Choosing moments to bound the energy of a C₁₀H₈ anion with one triangle and one pentagon in the Hubbard model

The neutral parent is C₁₀H₈, with the SMILES C=CC1=CC1=C1C=CC=C1. Its 10 carbons, numbered in that order, have one π orbital each, and the 11 bonds are 1–2–…–10, 3–5 and 6–10. The Hamiltonian is H = −t Σ hᵢⱼ + U Σ nᵢ↑nᵢ↓, where hᵢⱼ = Σσ (c†ᵢσ cⱼσ + h.c.) hops along a bond. Here t = 1 and U = 1.5, so energies are in units of t.

E₀ is the lowest energy of this finite lattice model with 11 π electrons. Which of 11 families of constraints raise a lower bound on it most cheaply?

Bounds are rounded outwards (lower ones down, upper ones up), and in the table of candidates, shares between 1.5% and 2% are rounded down. Unless stated otherwise, gaps and percentages come from the printed numbers.

The Hückel levels are −2.449, −1.918, −1.085, −0.618 (twice), 0.544, 0.897, 1.618 (twice) and 2.012, so 11 free electrons leave an open shell, with one in the orbital at 0.544, at a total of −12.83. With the interaction, the best determinant found gives E₀ ≤ −8.353, and a Lanczos vector of spin 1/2 over 52,920 determinants gives E₀ ≤ −8.663. Their difference, 0.310, serves as the correlation energy.

A ground state chosen with total Sᶻ = ½ makes the matrix ⟨A†B⟩ positive semidefinite for A, B in any list of operators, and has ⟨A†(Σnᵢ − 11)⟩ = ⟨A†(Sᶻ − ½)⟩ = 0, so the least ⟨H⟩ under these conditions is a lower bound. The first list has 1, cᵢσ, nᵢ, nᵢ↑nᵢ↓, cᵢ↑cᵢ↓, the spins Sᵢ and their adjoints. Averaging over the symmetry (7↔10, 8↔9) leaves 421 unknown moments, and the bound is −11.211. No state has the optimal moments found. They make atom 5 empty, single and double with probabilities p₀ = 0.000, p₁ = 1.000 and p₂ = 0.000, for which Cauchy–Schwarz limits √(⟨h₃₅⟩² + ⟨h₄₅⟩² + ⟨h₅₆⟩²) to √(8p₁)(√p₀ + √p₂) = 0.00, yet they have √(0.615² + 1.347² + 1.070²) = 1.83.

At atom 3 the equations of motion are
  [c₃↑, H] = −c₂↑ − c₄↑ − c₅↑ + 1.5n₃↓c₃↑,
  [n₃↓c₃↑, H] = 1.5n₃↓c₃↑ − (n₃↓c₂↑ − S⁻₃c₂↓ + c†₂↓c₃↑c₃↓) − (n₃↓c₄↑ − S⁻₃c₄↓ + c†₄↓c₃↑c₃↓) − (n₃↓c₅↑ − S⁻₃c₅↓ + c†₅↓c₃↑c₃↓).
They suggest some of these 11 candidates, each taken together with adjoints, spin-rotated images and i ↔ j:
- Hubbard operators: nᵢ↓cᵢ↑ on the 10 atoms
- spin-flip hops: c†ᵢ↑cⱼ↓ on the 11 bonds
- triplet pairs: cᵢ↑cⱼ↑ on the 11 bonds
- spin-dressed electrons: Sᶻᵢcⱼ↑ + S⁻ᵢcⱼ↓ on the 11 bonds
- charge-dressed electrons: nᵢcⱼ↑ on the 11 bonds
- pair-dressed holes: c†ⱼ↓cᵢ↑cᵢ↓ on the 11 bonds
- electron triples: cᵢ↑cᵢ↓cⱼ↑ on the 11 bonds
- assisted hops: Σσ (nᵢ,−σ − ½)c†ᵢσ cⱼσ on the 11 bonds
- distant spin dressings: Sᶻᵢcₖ↑ + S⁻ᵢcₖ↓ on the 12 pairs i, k two bonds apart
- distant hops: c†ᵢσ cₖσ′ on the 12 pairs i, k two bonds apart
- three-site density matrices: ρ ⪰ 0 on the 13 connected triples

Each round tries every candidate left. The table gives the share of the remaining gap that it closes, and in brackets the moments that it adds. Of those that close at least 2% and a third of the round's largest share, the best per added moment is kept. A row ends when its family is kept, and too large means over 3500 moments. Nothing tried in round 4 reaches 2%, so we stop there. Figures for sets whose bounds aren't printed use unrounded values.

candidate | round 1 | round 2 | round 3 | round 4
Hubbard operators | 88% (182)
spin-flip hops | 5% (522) | 1% (488) | 1% (442) | 0.4% (387)
triplet pairs | 1% (169) | 0% (152) | 0% (152) | 0% (152)
spin-dressed electrons | <0.1% (566) | 68% (732)
charge-dressed electrons | 47% (536) | 34% (696) | 28% (1099) | too large
pair-dressed holes | 47% (497) | 24% (687) | 17% (1107) | too large
electron triples | 0% (384) | 0% (348) | 0% (324) | 0% (324)
assisted hops | 43% (698) | 2% (637) | 1% (625) | 1.5% (582)
distant spin dressings | 0% (604) | 35% (781) | 41% (1311)
distant hops | 2% (920) | 0% (886) | 1% (800) | 0.4% (684)
three-site density matrices | 78% (1685) | 55% (1581) | 32% (1327) | too large

round | added | moments | largest block | seconds for the kept set | E₀ ≥ | gap/correlation energy
1 | Hubbard operators | 603 | 23 | 0.4 | −8.979 | 102%
2 | spin-dressed electrons | 1335 | 33 | 1.9 | −8.765 | 33%
3 | distant spin dressings | 2646 | 50 | 10 | −8.723 | 19%

The spin-dressed electrons work together with the Hubbard operators: they raise the bound by under 0.001 in round 1, but by 0.214 in round 2. Once the Hubbard operators are in, the gain from three-site density matrices falls from 1.988 to 0.173. Leaving one family out of the final set multiplies its gap by 43 (Hubbard operators), 3.5 (spin-dressed electrons) and 1.70 (distant spin dressings).

Here are some uncertified moments of the optima found, beside the symmetry-averaged trial state's. Spin correlations are left out where the energy needn't fix them yet.

moment | round 1 | round 2 | round 3 | trial state
⟨n₁⟩ | 1.139 | 1.157 | 1.163 | 1.171
⟨n₂⟩ | 1.135 | 1.144 | 1.145 | 1.151
⟨n₃⟩ | 0.999 | 1.028 | 1.023 | 1.024
⟨n₄⟩ | 1.001 | 0.959 | 0.951 | 0.946
⟨n₅⟩ | 0.957 | 0.909 | 0.901 | 0.885
⟨n₁↑n₁↓⟩ | 0.197 | 0.226 | 0.233 | 0.241
⟨n₂↑n₂↓⟩ | 0.254 | 0.277 | 0.278 | 0.287
⟨n₃↑n₃↓⟩ | 0.155 | 0.196 | 0.197 | 0.206
⟨n₄↑n₄↓⟩ | 0.131 | 0.154 | 0.155 | 0.166
⟨n₅↑n₅↓⟩ | 0.138 | 0.151 | 0.152 | 0.154
⟨h₁₂⟩ | 1.364 | 1.323 | 1.314 | 1.306
⟨h₂₃⟩ | 1.133 | 1.202 | 1.202 | 1.214
⟨h₃₄⟩ | 0.942 | 0.867 | 0.864 | 0.833
⟨h₃₅⟩ | 0.770 | 0.705 | 0.714 | 0.720
⟨h₄₅⟩ | 1.141 | 1.315 | 1.339 | 1.395
⟨S₁·S₂⟩ | – | −0.240 | −0.233 | −0.226
⟨S₂·S₃⟩ | – | −0.194 | −0.186 | −0.183
⟨S₃·S₄⟩ | – | −0.090 | −0.084 | −0.063
⟨S₃·S₅⟩ | – | −0.052 | −0.053 | −0.047

The mean occupations per one-electron orbital, each rounded on its own, are:

level | round 1 | round 2 | round 3 | trial state
−2.449 | 1.992 | 1.982 | 1.981 | 1.981
−1.918 | 1.994 | 1.983 | 1.982 | 1.980
−1.085 | 1.958 | 1.957 | 1.958 | 1.961
−0.618 | 1.900 | 1.948 | 1.959 | 1.970
0.544 | 0.847 | 0.965 | 0.972 | 1.002
0.897 | 0.302 | 0.130 | 0.091 | 0.048
1.618 | 0.041 | 0.033 | 0.037 | 0.032
2.012 | 0.026 | 0.020 | 0.024 | 0.023

With the multipliers checked in interval arithmetic, the families kept give −8.723 ≤ E₀ ≤ −8.663. For other values of U, here is the bracket with the first list and Hubbard operators, and the share of it that one more family closes. Families that would need 1800 moments or more in the original model are left out.

U | 1 | 2 | 4 | 8 | 16
E₀ ≤ | −9.973 | −7.434 | −3.265 | 2.813 | 12.155
E₀ ≥ | −10.126 | −7.931 | −4.382 | 1.141 | 10.233
spin-flip hops | 2% | 0.2% | 0% | 0% | 0%
triplet pairs | 0% | 0% | 0% | 0% | 0%
spin-dressed electrons | 68% | 67% | 60% | 59% | 60%
charge-dressed electrons | 40% | 30% | 20% | 25% | 41%
pair-dressed holes | 29% | 19% | 8% | 4% | 3%
electron triples | 0% | 0% | 0% | 0% | 0%
assisted hops | 3% | 3% | 9% | 27% | 56%
distant spin dressings | 37% | 32% | 29% | 31% | 28%
distant hops | 0% | 0% | 0% | 0% | 0%